Whole electrons as constraints: nitrogen dioxide (NO₂) as the N–O1 bond stretches, (5e, 5o)

The model geometry is C2v, with these bond lengths in Å: each N–O 1.18. Angle: O1–N–O2 135°. From there N–O1 is set to r = 1.18, 2.4, 3 and 3.8 Å, the pieces moving rigidly. At each point H is the Coulomb Hamiltonian of 5 electrons in the 5 active orbitals of a ²A′ CASSCF/cc-pVDZ solution, with 9 inner orbitals (7 a′, 2 a″) kept full. This finite model is defined by its integrals in double precision, and its lower bounds say nothing about the continuum.

The active orbitals are rotated to diagonalize their Löwdin population on one side of the bond, A (O1), assigned to A if that exceeds ½, and made natural within each side. At 3.8 Å, A has orbitals 1 and 2 of these (Cs labels):
1 (a′): O1 2p
2 (a′): O1 2p
3 (a′): on N; N 2s 68%, N 2p 32%
4 (a′): in-plane π*(N–O2); N 2p 72%, O2 2p 27%
5 (a″): π*(N–O2); N 2p 61%, O2 2p 27%, non-valence 12%

E(r) is H's lowest doublet eigenvalue, in millihartree (mEh) from −204.079 hartree, and the stretching energy is E(3.8 Å) − E(1.18 Å). Do the density-matrix lower bounds share out fractions of an electron, and what does it buy to forbid that?

Energy bounds are rounded outwards (lower ones down, upper ones up). The gaps and percentages that follow come from the printed numbers, and are rounded up where marked ≤.

⟨H⟩ is linear in the one- and two-electron density matrices (the moments), so its minimum under conditions that every state obeys is a lower bound, here certified in interval arithmetic. The minimizing moments are called the optimum. With annihilators a, occupations n = a†a and their total N, ⟨B†B⟩ ≥ 0 for any linear combination B of monomials aa (D), a†a† (Q) or a†a (G). For aaa (T1) or a†aa (T2), the three-electron terms cancel in ⟨B†B + BB†⟩ ≥ 0. With S_z = S = 1/2, the sum rules are ⟨X(N↑ − 3)⟩ = ⟨X(N↓ − 2)⟩ = ⟨XS₊⟩ = 0 for X = 1 or a†a.

A count K, meaning a sum of occupations with integer coefficients, has integer eigenvalues, so ⟨(K − j)(K − j − 1)⟩ ≥ 0 for every whole j. This cut is linear in the moments. It says that if ⟨K⟩ has the fractional part f, then K's variance is at least f(1 − f), where G only asks for 0.

Full CI gives a numerically exact trial state Ψ, and a stretching energy of 31.326 mEh. Each lower bound below is followed by its gap to the trial energy, as a share of that. N_A counts the active electrons on A, and is listed by its mean and variance (rounded and uncertified).
r | E ≤ | N_A in Ψ | E ≥ by DQG | its N_A | E ≥ by DQG+T1+T2 | its N_A
1.18 Å | 0.411 | 2.712, 0.534 | −0.592 (3.2%) | 2.710, 0.530 | 0.410 (≤ 0.0032%) | 2.712, 0.534
2.4 Å | 32.875 | 2.019, 0.027 | 31.670 (3.8%) | 2.020, 0.028 | 32.873 (≤ 0.0064%) | 2.019, 0.027
3 Å | 31.401 | 2.002, 0.003 | 30.318 (3.5%) | 2.003, 0.003 | 31.400 (≤ 0.0032%) | 2.002, 0.003
3.8 Å | 31.737 | 2.000, 0.000 | 30.673 (3.4%) | 2.000, 0.000 | 31.736 (≤ 0.0032%) | 2.000, 0.000
At 3.8 Å neither optimum clearly breaks the cut for N_A, but other counts can still be too sharp.

At 3.8 Å, Ψ has the leading weights |11210⟩ 0.9907, |11012⟩ 0.0092 (digits are occupations), and the mean occupations 1.00, 1.00, 1.98, 1.00, 0.02. The DQG optimum has 1.00, 1.00, 1.98, 1.00, 0.02. A search over coefficients 0 and ±1 now adds, at first one at a time, cuts that are violated by over 0.001 (n with no arrow counts both spins). Each line describes the optimum under the cuts above it, only the first few are shown, and a sum marked ≈ was taken before rounding. From DQG, each line's cut is the best of up to six tried.

From DQG, where E ≥ 30.673:
K = n₁↑ + n₃↑ + n₅↓ − n₃↓ − n₅↑ has the mean 0.8295 and the variance 0.1346, below 0.8295×0.1705 = 0.1414 (in Ψ, 0.8332 and 0.1390). Imposing ⟨K(K − 1)⟩ ≥ 0 gains next to nothing.
K = n₃↓ + n₄↑ + n₅↑ − n₃↑ − n₅↓ has the mean 0.3406 and the variance 0.2226, below 0.3406×0.6594 = 0.2246 (in Ψ, 0.3333 and 0.2222). Imposing ⟨K(K − 1)⟩ ≥ 0 gains next to nothing.

At 2.4 Å, the orbitals are 1 [O1 2p, a′], 2 [O1 2p, a′], 3 [on N, a′], 4 [in-plane π*(N–O2), a′] and 5 [π*(N–O2), a″], with the first 2 on A. Ψ has the leading weights |11210⟩ 0.963, |21200⟩ 0.019, |11012⟩ 0.0089, |01220⟩ 0.0043, and the mean occupations 1.02, 1.00, 1.98, 0.99, 0.02. The DQG optimum has 1.02, 1.00, 1.97, 0.98, 0.02.

From DQG, where E ≥ 31.670:
K = n₁ + n₃ + n₄ + n₅↑ − n₂ has the mean 2.9878 and the variance 0.0095, below 0.9878×0.0122 = 0.0121 (in Ψ, 2.9903 and 0.0103). Imposing ⟨(K − 2)(K − 3)⟩ ≥ 0 gains next to nothing.
K = n₁↑ + n₂↑ + n₃↑ + n₄↑ + n₅↓ − n₁↓ − n₂↓ − n₃↓ − n₅↑ has the mean 1.6453 and the variance 0.2266, below 0.6453×0.3547 = 0.2289 (in Ψ, 1.6534 and 0.2265). Imposing ⟨(K − 1)(K − 2)⟩ ≥ 0 gains next to nothing.

The lower bounds after up to 17 such cuts each (at most 12 a round), with the share of each gap that the cut for N_A alone closes, and that all of them close (– if the search found none violated by over 0.001 at the start, or there was no gap):
r | DQG and cuts | N_A alone | all cuts | DQG+T1+T2 and cuts | N_A alone | all cuts
1.18 Å | −0.592 (3.2%) | – | – | 0.410 (≤ 0.0032%) | – | –
2.4 Å | 31.673 (3.8%) | – | 0.2% | 32.873 (≤ 0.0064%) | – | –
3 Å | 30.320 (3.5%) | – | 0.2% | 31.400 (≤ 0.0032%) | – | –
3.8 Å | 30.673 (3.4%) | – | 0% | 31.736 (≤ 0.0032%) | – | –

At 3.8 Å, DQG with cuts (5.3 s, the whole search included) is still looser than DQG+T1+T2 without (1 s). In this orbital space the stretching energy is at least 30.673 − 0.411 = 30.262 mEh by DQG, and at least 31.736 − 0.411 = 31.325 by DQG+T1+T2.